H₄³⁺ as a chain with a short middle bond, lowest π state: a two-sided bound from Temple's inequality, with the next level bounded by Sturmians

An electron moves around these fixed nuclei, with positions (x, y, z) in bohr:
  1: charge 1 at (0, 0, −2.16)
  2: charge 1 at (0, 0, −0.6)
  3: charge 1 at (0, 0, 0.6)
  4: charge 1 at (0, 0, 2.16)
E is the lowest level that is odd in x. In atomic units, without the constant repulsion between the nuclei, H = −∇²/2 + V, where V is the sum over the nuclei of −(charge)/(distance from the nucleus). The lowest such state is χ = x times a positive function, as it has no nodes beyond those that its symmetry forces. Since ∇²χ = 0, ∇²(χf) = χΔf, where Δf = ∇²f + 2∇χ·∇f/χ.
A variational calculation with many Gaussians gives E ≈ −1.1884 (computed). It guides the search, but the proof does not rely on it. The task is to bound E from both sides, without a basis set. Proved bounds are rounded outwards at each step, and the window comes from the printed bounds.

Let E₁ be the next level among states that are odd in x and even in y and z, as the lowest one is. On these states (H − E)(H − E₁) ≥ 0, as no level lies between. For a trial state with mean ⟨H⟩ < E₁ and variance σ² = ⟨H²⟩ − ⟨H⟩², that gives
  ⟨H⟩ − σ²/(E₁ − ⟨H⟩) ≤ E ≤ ⟨H⟩ (Temple's inequality).
E₁ may be replaced by a proved lower bound that is still above ⟨H⟩, but not by a variational estimate, which is too high. So first bound E₁ from below.

Let T = (k² − ∇²)/2. By the Birman–Schwinger principle, H has as many levels below −k²/2 as −kT⁻¹V has eigenvalues above k. For one nucleus of charge Z, that operator's eigenvalues are Z/n, and its eigenfunctions are the Sturmians of shell n, which are hydrogen-like orbitals that all have the exponent k. Keep the shells n ≤ N on each nucleus, and raise its other eigenvalues to Z/(N + 1). In the inner product ⟨f|T|g⟩, that gives
  −kT⁻¹V ≤ C + F,
where the number C is the sum of Z/(N + 1) over the nuclei, and F is the sum of Z(1/n − 1/(N + 1)) times the projection on each shell that is kept. F has finite rank, so its eigenvalues are those of a small matrix of the Sturmians' overlaps. These are polynomials times exponentials, such as (1 + kR) exp(−kR) for two 1s Sturmians a distance R apart. If C plus F's second largest eigenvalue on these states is at most k, then E₁ ≥ −k²/2. Each step tries one more shell on each group of nuclei, up to N = 3, and keeps the best if it gains enough. Here are the smallest such k, rounded up, as shells are added, where N is listed for the groups of nuclei {1, 4} and {2, 3}:
  N | size of the matrix | C | k | F's two largest eigenvalues | −k²/2, rounded down
  2, 2 | 2 | 1.333 | 1.43 | 0.356, 0.095 | −1.03
  3, 2 | 4 | 1.167 | 1.34 | 0.474, 0.164 | −0.90 (kept)
  2, 3 | 4 | 1.167 | 1.34 | 0.520, 0.170 | −0.90
  3, 3 | 6 | 1.000 | 1.21 | 0.661, 0.209 | −0.74 (kept)
At k = 1.21, the condition was verified in interval arithmetic, which proves E₁ ≥ −0.74.

Terms that are alike share a coefficient, and are written as sums:
  Σ is over all the nuclei
  Σ_A is over nuclei 1 and 4
  Σ_B is over nuclei 2 and 3
  Σ_K is over the pair (2, 3), 1.2 apart
  Σ_L is over the pairs (1, 2) and (4, 3), 1.6 apart
Inside a sum, a is the electron's distance from the first nucleus and b from the second. So |∇a| = 1 and Δa = 4/a, and c = ∇a·∇b is the cosine of the angle between the directions to the two nuclei. Also r² = x² + y² + z².

Now take ψ = χP, with P a combination of Slater-like functions, so that Hψ = χ(VP − ΔP/2). The variance is the mean square of Hψ/ψ − ⟨H⟩, the deviation of the local energy. The tables of regions show where that is large, but do not steer the search. Each round scans a fixed list of functions, with exponents and constants sized from the variational calculation, skipping any that are nearly combinations of those in use. Of the candidates that do not raise ⟨H⟩ too far, it keeps the one that gives the least σ². The others shown are sampled afterwards, favouring a low σ² or ⟨H⟩ but leaving out near-ties with the one kept. These rounds are only computed, and the last state is then treated rigorously.

Using the computed E, draw an exponent at random near 0.9√(−2E), and round it. Start with equal orbitals on all the nuclei, P = Σ(exp(−1.4a)).
Then ⟨H⟩ ≈ −1.13 and σ² ≈ 0.12. Temple's correction is about 0.12/0.39 ≈ 0.31.

Round 1. The variance comes from these regions:
  region | probability | share of σ² | mean deviation there
  within 0.5 of nucleus 1 or 4 | under 0.5% | 30% | 2.6
  within 0.5 of nucleus 2 or 3 | 1% | 12% | 1.2
  in between | 92% | 57% | −0.02
  over 3 from every nucleus | 7% | 1% | −0.08
Some of the candidates have these Laplacians:
  f = Σ_A(exp(−4a)), Δf = Σ_A((16 − 16/a) exp(−4a)).
  f = exp(−1.4√(3 + r²)), Δf = (1.96r²/(3 + r²) + 1.4r²/((3 + r²)√(3 + r²)) − 7/√(3 + r²)) exp(−1.4√(3 + r²)).
  f = exp(−2√(10 + r²)), Δf = (4r²/(10 + r²) + 2r²/((10 + r²)√(10 + r²)) − 10/√(10 + r²)) exp(−2√(10 + r²)).
With the coefficients that minimize σ² for each of the 81 candidates, the results include:
  function | its coefficient | ⟨H⟩ | σ²
  Σ_A(exp(−4a)) | −0.59 | −1.1363 | 0.0842
  exp(−1.4√(3 + r²)) | 17 | −1.1836 | 0.00995
  Σ_K(exp(−1.4b)/(5 + a) + exp(−1.4a)/(5 + b)) | 5.5 | −1.1549 | 0.0976
  exp(−2√(10 + r²)) | 630 | −1.1829 | 0.0147
Keep exp(−1.4√(3 + r²)). Rounded, P = Σ(exp(−1.4a)) + 17 exp(−1.4√(3 + r²)).
Then ⟨H⟩ ≈ −1.184 and σ² ≈ 0.010. Temple's correction is about 0.010/0.44 ≈ 0.023.

Round 2. The variance comes from these regions:
  region | probability | share of σ² | mean deviation there
  within 0.5 of nucleus 1 or 4 | under 0.5% | 17% | 1.0
  within 0.5 of nucleus 2 or 3 | under 0.5% | 6% | −0.35
  in between | 89% | 74% | −0.01
  over 3 from every nucleus | 11% | 3% | 0.05
Some of the candidates have these Laplacians:
  f = Σ_L(exp(−0.7a − 0.7b)), Δf = Σ_L((−2.8/a − 2.8/b + 0.98(1 + c)) exp(−0.7a − 0.7b)).
  f = Σ_L(exp(−0.7a − 1.4b)), Δf = Σ_L((−2.8/a − 5.6/b + 2.45 + 1.96c) exp(−0.7a − 1.4b)).
  f = Σ_B(a² exp(−4a)), Δf = Σ_B((10 − 32a + 16a²) exp(−4a)).
  f = Σ_L(ab exp(−0.7a − 0.7b)), Δf = Σ_L((4a/b + 4b/a − 1.4a(3 + c) − 1.4b(3 + c) + 2c + 0.98ab(1 + c)) exp(−0.7a − 0.7b)).
  f = Σ_L(exp(−1.4b)/(5 + a)), Δf = Σ_L((−5.6/(b(5 + a)) + 1.96/(5 + a) − 4/(a(5 + a)²) + 2.8c/(5 + a)² + 2/(5 + a)³) exp(−1.4b)).
  f = Σ_L((a − b) exp(−1.4a)), Δf = Σ_L((4/a − 4/b − 8.4 + 5.6b/a + 1.96a − 1.96b + 2.8c) exp(−1.4a)).
With the coefficients that minimize σ² for each of the 80 candidates, the results include:
  function | its coefficient | ⟨H⟩ | σ²
  Σ_L(exp(−0.7a − 0.7b)) | 2.7 | −1.1841 | 0.00734
  Σ_L(exp(−0.7a − 1.4b)) | 3.9 | −1.1864 | 0.00436
  Σ_B(a² exp(−4a)) | 3.0 | −1.1853 | 0.00817
  Σ_L(ab exp(−0.7a − 0.7b)) | −0.053 | −1.1848 | 0.00970
  Σ_L(exp(−1.4b)/(5 + a)) | 9.8 | −1.1865 | 0.00416
  Σ_L((a − b) exp(−1.4a)) | 0.35 | −1.1875 | 0.00161
Keep Σ_L((a − b) exp(−1.4a)). Rounded, P = Σ(exp(−1.4a)) + 9 exp(−1.4√(3 + r²)) + 0.35 Σ_L((a − b) exp(−1.4a)).
Then ⟨H⟩ ≈ −1.1875 and σ² ≈ 0.0016. Temple's correction is about 0.0016/0.45 ≈ 0.0036.

Round 3. The variance comes from these regions:
  region | probability | share of σ² | mean deviation there
  within 0.5 of nucleus 1 or 4 | under 0.5% | 2% | 0.01
  within 0.5 of nucleus 2 or 3 | 1% | 25% | 0.12
  in between | 90% | 64% | −0.005
  over 3 from every nucleus | 9% | 9% | 0.038
Some of the candidates have these Laplacians:
  f = Σ_L(exp(−1.4a)/(5 + b)), Δf = Σ_L((−5.6/(a(5 + b)) + 1.96/(5 + b) − 4/(b(5 + b)²) + 2.8c/(5 + b)² + 2/(5 + b)³) exp(−1.4a)).
  f = Σ_K((a² − b²) exp(−4a) + (b² − a²) exp(−4b)), Δf = Σ_K((−32a + 16b²/a + 16a² − 16b² + 16bc) exp(−4a) + (16a²/b − 32b − 16a² + 16ac + 16b²) exp(−4b)).
  f = Σ_A(exp(−1.4a)/(2 + a)), Δf = Σ_A((−5.6/(a(2 + a)) + 1.96/(2 + a) − 4/(a(2 + a)²) + 2.8/(2 + a)² + 2/(2 + a)³) exp(−1.4a)).
  f = Σ_B(a exp(−2a)), Δf = Σ_B((4/a − 12 + 4a) exp(−2a)).
  f = Σ_L(exp(−a − b)), Δf = Σ_L((−4/a − 4/b + 2 + 2c) exp(−a − b)).
  f = Σ_L(a exp(−1.4b)), Δf = Σ_L((4/a − 5.6a/b + 1.96a − 2.8c) exp(−1.4b)).
With the coefficients that minimize σ² for each of the 79 candidates, the results include:
  function | its coefficient | ⟨H⟩ | σ²
  Σ_L(exp(−1.4a)/(5 + b)) | no gain (meaning under about 1%)
  Σ_K((a² − b²) exp(−4a) + (b² − a²) exp(−4b)) | 0.12 | −1.18782 | 8.05×10⁻⁴
  Σ_A(exp(−1.4a)/(2 + a)) | no gain
  Σ_B(a exp(−2a)) | 0.55 | −1.18827 | 5.30×10⁻⁴
  Σ_L(exp(−a − b)) | no gain
  Σ_L(a exp(−1.4b)) | no gain
Keep Σ_B(a exp(−2a)). Rounded, P = Σ(exp(−1.4a)) + 7.3 exp(−1.4√(3 + r²)) + 0.34 Σ_L((a − b) exp(−1.4a)) + 0.5 Σ_B(a exp(−2a)).
Then ⟨H⟩ ≈ −1.1883 and σ² ≈ 5.4×10⁻⁴. Temple's correction is about 5.4×10⁻⁴/0.45 ≈ 0.0012.

Round 4. The variance comes from these regions:
  region | probability | share of σ² | mean deviation there
  within 0.5 of nucleus 1 or 4 | under 0.5% | 6% | 0.08
  within 0.5 of nucleus 2 or 3 | 1% | 12% | within ±0.005
  in between | 91% | 76% | −0.001
  over 3 from every nucleus | 8% | 6% | 0.015
Some of the candidates have these Laplacians:
  f = Σ_B(a³ exp(−1.4a)), Δf = Σ_B((18a − 14a² + 1.96a³) exp(−1.4a)).
  f = Σ_L((b² − a²) exp(−4b)), Δf = Σ_L((16a²/b − 32b − 16a² + 16ac + 16b²) exp(−4b)).
  f = Σ_K(exp(−2a − 2b)), Δf = Σ_K((−8/a − 8/b + 8 + 8c) exp(−2a − 2b)).
  f = Σ_L((a − b)² exp(−0.7a − 0.7b)), Δf = Σ_L((8(a − b)/a − 2.8(a − b)²/a − 8(a − b)/b − 2.8(a − b)²/b + 4(1 − c) + 0.98(1 + c)(a − b)²) exp(−0.7a − 0.7b)).
  f = r² exp(−1.4√(10 + r²)), Δf = (10 + 1.96r⁴/(10 + r²) + 1.4r⁴/((10 + r²)√(10 + r²)) − 12.6r²/√(10 + r²)) exp(−1.4√(10 + r²)).
  f = Σ_B(exp(−4a)), Δf = Σ_B((16 − 16/a) exp(−4a)).
With the coefficients that minimize σ² for each of the 78 candidates, the results include:
  function | its coefficient | ⟨H⟩ | σ²
  Σ_K((a² − b²) exp(−4a) + (b² − a²) exp(−4b)) | 0.046 | −1.18824 | 4.82×10⁻⁴
  Σ_B(a³ exp(−1.4a)) | −0.0022 | −1.18832 | 5.09×10⁻⁴
  Σ_L((b² − a²) exp(−4b)) | −0.066 | −1.18830 | 3.30×10⁻⁴
  Σ_K(exp(−2a − 2b)) | 1.0 | −1.18831 | 2.35×10⁻⁴
  Σ_L((a − b)² exp(−0.7a − 0.7b)) | 0.042 | −1.18829 | 4.90×10⁻⁴
  r² exp(−1.4√(10 + r²)) | −0.073 | −1.18832 | 5.11×10⁻⁴
  Σ_B(exp(−4a)) | 0.096 | −1.18830 | 4.88×10⁻⁴
Keep Σ_K(exp(−2a − 2b)). Rounded, P = Σ(exp(−1.4a)) + 8 exp(−1.4√(3 + r²)) + 0.34 Σ_L((a − b) exp(−1.4a)) + 0.7 Σ_B(a exp(−2a)) + Σ_K(exp(−2a − 2b)).
Then ⟨H⟩ ≈ −1.18830 and σ² ≈ 2.4×10⁻⁴. Temple's correction is about 2.4×10⁻⁴/0.45 ≈ 5.3×10⁻⁴.

Round 5. The variance comes from these regions:
  region | probability | share of σ² | mean deviation there
  within 0.5 of nucleus 1 or 4 | under 0.5% | 11% | −0.01
  within 0.5 of nucleus 2 or 3 | 1% | 6% | 0.011
  in between | 91% | 73% | −0.001
  over 3 from every nucleus | 8% | 10% | 0.012
Some of the candidates have these Laplacians:
  f = z² exp(−1.4√(3 + r²))/(3 + r²), Δf = (2/(3 + r²) − 12.6z²/((3 + r²)√(3 + r²)) − 18z²/(3 + r²)² + 1.96r²z²/(3 + r²)² + 7r²z²/((3 + r²)²√(3 + r²)) + 8r²z²/(3 + r²)³) exp(−1.4√(3 + r²)).
  f = Σ_B(a² exp(−2a)), Δf = Σ_B((10 − 16a + 4a²) exp(−2a)).
  f = Σ_B(exp(−1.4a)), Δf = Σ_B((1.96 − 5.6/a) exp(−1.4a)).
  f = z² exp(−2√(3 + r²)), Δf = (2 + 4r²z²/(3 + r²) + 2r²z²/((3 + r²)√(3 + r²)) − 18z²/√(3 + r²)) exp(−2√(3 + r²)).
  f = r² exp(−1.4√(3 + r²)), Δf = (10 + 1.96r⁴/(3 + r²) + 1.4r⁴/((3 + r²)√(3 + r²)) − 12.6r²/√(3 + r²)) exp(−1.4√(3 + r²)).
With the coefficients that minimize σ² for each of the 77 candidates, the results include:
  function | its coefficient | ⟨H⟩ | σ²
  z² exp(−1.4√(3 + r²))/(3 + r²) | 1.7 | −1.18833 | 1.46×10⁻⁴
  Σ_L(a exp(−1.4b)) | −0.019 | −1.18832 | 2.29×10⁻⁴
  Σ_B(a² exp(−2a)) | 0.14 | −1.18836 | 1.83×10⁻⁴
  Σ_B(exp(−1.4a)) | −0.031 | −1.18832 | 2.31×10⁻⁴
  z² exp(−2√(3 + r²)) | 1.2 | −1.18833 | 1.33×10⁻⁴
  r² exp(−1.4√(3 + r²)) | −0.012 | −1.18832 | 2.32×10⁻⁴
Keep z² exp(−2√(3 + r²)). Rounded, P = Σ(exp(−1.4a)) + 8.6 exp(−1.4√(3 + r²)) + 0.33 Σ_L((a − b) exp(−1.4a)) + 0.7 Σ_B(a exp(−2a)) + 1.3 Σ_K(exp(−2a − 2b)) + 1.2z² exp(−2√(3 + r²)).
Then ⟨H⟩ ≈ −1.18833 and σ² ≈ 1.4×10⁻⁴. Temple's correction is about 1.4×10⁻⁴/0.45 ≈ 3.1×10⁻⁴.

Round 6. The variance comes from these regions:
  region | probability | share of σ² | mean deviation there
  within 0.5 of nucleus 1 or 4 | under 0.5% | 14% | −0.02
  within 0.5 of nucleus 2 or 3 | 1% | 10% | 0.007
  in between | 91% | 58% | −0.001
  over 3 from every nucleus | 8% | 18% | 0.012
Some of the candidates have these Laplacians:
  f = Σ_K(exp(−0.7a − 0.7b)), Δf = Σ_K((−2.8/a − 2.8/b + 0.98(1 + c)) exp(−0.7a − 0.7b)).
  f = Σ_L((a + b)² exp(−0.7a − 0.7b)), Δf = Σ_L((8(a + b)/a − 2.8(a + b)²/a + 8(a + b)/b − 2.8(a + b)²/b + 4(1 + c) − 5.6(1 + c)(a + b) + 0.98(1 + c)(a + b)²) exp(−0.7a − 0.7b)).
  f = Σ_B(a exp(−1.4a)), Δf = Σ_B((4/a − 8.4 + 1.96a) exp(−1.4a)).
With the coefficients that minimize σ² for each of the 76 candidates, the results include:
  function | its coefficient | ⟨H⟩ | σ²
  Σ_L(ab exp(−0.7a − 0.7b)) | −0.019 | −1.188389 | 9.64×10⁻⁵
  Σ_K(exp(−0.7a − 0.7b)) | 0.40 | −1.188328 | 1.03×10⁻⁴
  Σ_L((a + b)² exp(−0.7a − 0.7b)) | −0.0046 | −1.188388 | 9.83×10⁻⁵
  Σ_B(a exp(−1.4a)) | −0.15 | −1.188375 | 9.14×10⁻⁵
  r² exp(−1.4√(10 + r²)) | −0.098 | −1.188379 | 1.06×10⁻⁴
Keep Σ_B(a exp(−1.4a)). Rounded, P = Σ(exp(−1.4a)) + 10.8 exp(−1.4√(3 + r²)) + 0.31 Σ_L((a − b) exp(−1.4a)) + 0.74 Σ_B(a exp(−2a)) + 1.3 Σ_K(exp(−2a − 2b)) + 2.2z² exp(−2√(3 + r²)) − 0.15 Σ_B(a exp(−1.4a)).
Then ⟨H⟩ ≈ −1.18837 and σ² ≈ 9.3×10⁻⁵. Temple's correction is about 9.3×10⁻⁵/0.45 ≈ 2.1×10⁻⁴.

Round 7. The variance comes from these regions:
  region | probability | share of σ² | mean deviation there
  within 0.5 of nucleus 1 or 4 | under 0.5% | 7% | 0.01
  within 0.5 of nucleus 2 or 3 | 1% | 9% | 0.010
  in between | 91% | 77% | within ±0.0005
  over 3 from every nucleus | 8% | 7% | −0.001
Some of the candidates have these Laplacians:
  f = Σ_K(exp(−1.12a − 0.28b) + exp(−0.28a − 1.12b)), Δf = Σ_K((−4.48/a − 1.12/b + 0.0784(17 + 8c)) exp(−1.12a − 0.28b) + (−1.12/a − 4.48/b + 0.0784(17 + 8c)) exp(−0.28a − 1.12b)).
  f = Σ_L((a² − b²) exp(−4a)), Δf = Σ_L((−32a + 16b²/a + 16a² − 16b² + 16bc) exp(−4a)).
  f = Σ_K(ab exp(−2a − 2b)), Δf = Σ_K((4a/b + 4b/a − 12a − 12b + 2c + 8ab − 4ac − 4bc + 8abc) exp(−2a − 2b)).
  f = Σ_A(exp(−2a)), Δf = Σ_A((4 − 8/a) exp(−2a)).
  f = Σ_L(b exp(−1.4a)), Δf = Σ_L((4/b − 5.6b/a + 1.96b − 2.8c) exp(−1.4a)).
  f = Σ_K((a − b)² exp(−0.7a − 0.7b)), Δf = Σ_K((8(a − b)/a − 2.8(a − b)²/a − 8(a − b)/b − 2.8(a − b)²/b + 4(1 − c) + 0.98(1 + c)(a − b)²) exp(−0.7a − 0.7b)).
With the coefficients that minimize σ² for each of the 75 candidates, the results include:
  function | its coefficient | ⟨H⟩ | σ²
  Σ_K(exp(−1.12a − 0.28b) + exp(−0.28a − 1.12b)) | 0.078 | −1.188370 | 8.71×10⁻⁵
  Σ_L((a² − b²) exp(−4a)) | −0.015 | −1.188381 | 7.78×10⁻⁵
  Σ_K(ab exp(−2a − 2b)) | 1.1 | −1.188371 | 7.57×10⁻⁵
  Σ_A(exp(−2a)) | 0.035 | −1.188382 | 8.72×10⁻⁵
  Σ_L(b exp(−1.4a)) | −0.028 | −1.188389 | 7.96×10⁻⁵
  Σ_K((a − b)² exp(−0.7a − 0.7b)) | −0.025 | −1.188374 | 8.98×10⁻⁵
Keep Σ_K(ab exp(−2a − 2b)). Rounded, P = Σ(exp(−1.4a)) + 11.6 exp(−1.4√(3 + r²)) + 0.31 Σ_L((a − b) exp(−1.4a)) + 0.6 Σ_B(a exp(−2a)) + 1.1 Σ_K(exp(−2a − 2b)) + 2.7z² exp(−2√(3 + r²)) − 0.19 Σ_B(a exp(−1.4a)) + 1.1 Σ_K(ab exp(−2a − 2b)).
Then ⟨H⟩ ≈ −1.18836 and σ² ≈ 7.8×10⁻⁵. Temple's correction is about 7.8×10⁻⁵/0.45 ≈ 1.7×10⁻⁴.
One more round still finds a gain, but only seven rounds were planned, so stop here.

For the last state kept, integration with interval arithmetic on boxes, with separate bounds at the nuclei and far away, gives −1.188372 ≤ ⟨H⟩ ≤ −1.188356 and σ² ≤ 7.80×10⁻⁵. Temple's correction is at most 7.80×10⁻⁵/0.448 ≤ 1.75×10⁻⁴, which proves −1.188547 ≤ E ≤ −1.188356, a window of 1.9×10⁻⁴.